Delsarte–Yudin and Cohn–Woo three-point bounds for 21 axes on ℝP⁴ with the Riesz repulsion 1/r⁵

N = 21 undirected axes in ℝ⁵ act as classical particles. Two at an angle θ have the distance r = sin θ. The energy E sums 1/r⁵ over all 210 pairs, and E₀ is its minimum.

Bounds are rounded outwards (lower ones down, upper ones up). The percentages that pairs and triples leave or close come from the printed bounds.

With t = cos²θ, a pair has f(t) = 1/(1 − t)^(5/2). The zonal polynomials of ℝP⁴ are P₁ = (5t − 1)/4, P₂ = (21t² − 14t + 1)/8, P₃ = (429t³ − 495t² + 135t − 5)/64, P₄ = (2431t⁴ − 4004t³ + 2002t² − 308t + 7)/128, … By the addition theorem, each structure factor S_k = 1 + (2/21) Σ_pairs P_k(t) is a sum of squares. For h = Σ c_k P_k,
E = 220.5 c₀ − 10.5 h(1) + Σ_pairs (f − h) + 10.5 Σ_(k≥1) c_k S_k,
so E₀ ≥ 220.5 c₀ − 10.5 h(1) if h ≤ f and c₁, c₂, … ≥ 0.

Where should h touch f? The uniform moments are ⟨t^j⟩ = 1/5, 3/35, 1/21, … If S₁ to S_m vanished, a particle's 20 partners would have Σ t^j = 21⟨t^j⟩ − 1 = 16/5, 4/5, 0, … up to j = m. Rule m, the Gauss or Radau quadrature for these sums, puts w partners at each root t of a polynomial. As f's derivatives are nonnegative, its Hermite interpolant there is an h ≤ f. Each has c_k ≥ 0, and proves E₀ ≥ 10.5 Σ w f. The last column is the rule's own 1 + Σ w P_(m+1)(t), which no real configuration can make negative. All entries are calculated from the unrounded t and w.
m | polynomial | t (w) | f(t) | lower bound | S_(m+1)
1 | 25t − 4 | 4/25 (20) | 1.546 | 324.7 | −0.76
2 | t(4t − 1) | 0 (7.2), 1/4 (12.8) | 1.000, 2.053 | 351.49 | 1.3
At m = 3, 9t² + 4t − 1 has a root outside (0, 1). Rule 2 has S₄ = 1.6, S₅ = 0.078, S₆ = 1.6, S₇ = 0.91, S₈ = 0.82, and nothing negative up to k = 14, so by duality those degrees add nothing.

For an explicit h of degree 2, round the nodes to 0, 0.25, 0.25 (doubled where h is tangent). Calculated unrounded and shown to 5 decimals, f's divided differences are
order 0: 1, 2.0528, 2.0528
order 1: 4.2112, 6.84267
order 2: 10.52586
h = 1 + 4.2112t + 10.52586t(t − 0.25)
= 1 + 1.57974t + 10.52586t²
= 2.21816 + 6.87758 P₁ + 4.00985 P₂.
Here f − h = t(t − 0.25)² f⁽³⁾(ξ)/6 ≥ 0, h(1) = 13.1056 and E₀ ≥ 351.4.

Could real particles follow rule 2? Call its shells A, B. The polynomials ℓ_a = Σ ℓ_ak P_k that are 1 on shell a and 0 on the others are 0.2 − 3.2 P₁, 0.8 + 3.2 P₁. Sums of their products would be uniform averages, so a pair in shell c, at t, would carry 21 Σ ℓ_ak ℓ_bk P_k(t)/n_k − ℓ_a(1)δ_bc − ℓ_b(1)δ_ac triangles with the other sides a and b, where n_k = 1, 14 counts harmonics. The table uses the unrounded t and ℓ.
ab on c | Gram determinant (best signs) | count
AA on A | 1 | 3
AB on A | 0.75 | 3.2
BB on A | 0.5 | 9.6
AA on B | 0.75 | 1.8
AB on B | 0.5 | 5.4
BB on B | 0.5 | 6.4
The counts aren't all integers.

For three distinct particles x, y, z let u = x·y, v = x·z, p = y·z − uv and q = (1 − u²)(1 − v²). The zonal polynomials of the azimuths about x become Q₀ = 1, Q₁ = p, Q₂ = (4p² − q)/3, Q₃ = 2p³ − pq, Q₄ = (16p⁴ − 12p²q + q²)/5, Q₅ = (16p⁵ − 16p³q + 3pq²)/3, … Averaged over triples, for i, j of the parity of k, M_k[i, j] = 19⟨u^i v^j Q_k⟩ + ⟨u^(i+j) (1 − u²)^k⟩ is positive semidefinite, by the same addition theorem, and the Gram determinant requires q ≥ p². A semidefinite program adds this up to total degree D, and interval arithmetic verifies its bound.
D | moments | nearest shells t (w) with w > 0.06, uncertified | lower bound | seconds
8 | 14 | 0 (7.2), 0.25 (12.8) | no gain | 0.08
12 | 33 | 0 (7.2), 0.25 (12.8) | no gain | 0.1
16 | 63 | 0 (7.2), 0.25 (12.8) | no gain | 0.4
20 | 107 | 0 (7.2), 0.25 (12.8) | no gain | 2.4

The best of 1000 numerical descents has, numerically, 21 inequivalent sites, with t from 1×10⁻⁵ to 0.336. Its verified energy gives 351.49 ≤ E₀ ≤ 355.46. Pairs alone leave 1.1% of the upper bound. Triples close 0% of that at D = 8, 0% at D = 12, 0% at D = 16 and 0% at D = 20, leaving 1.1%.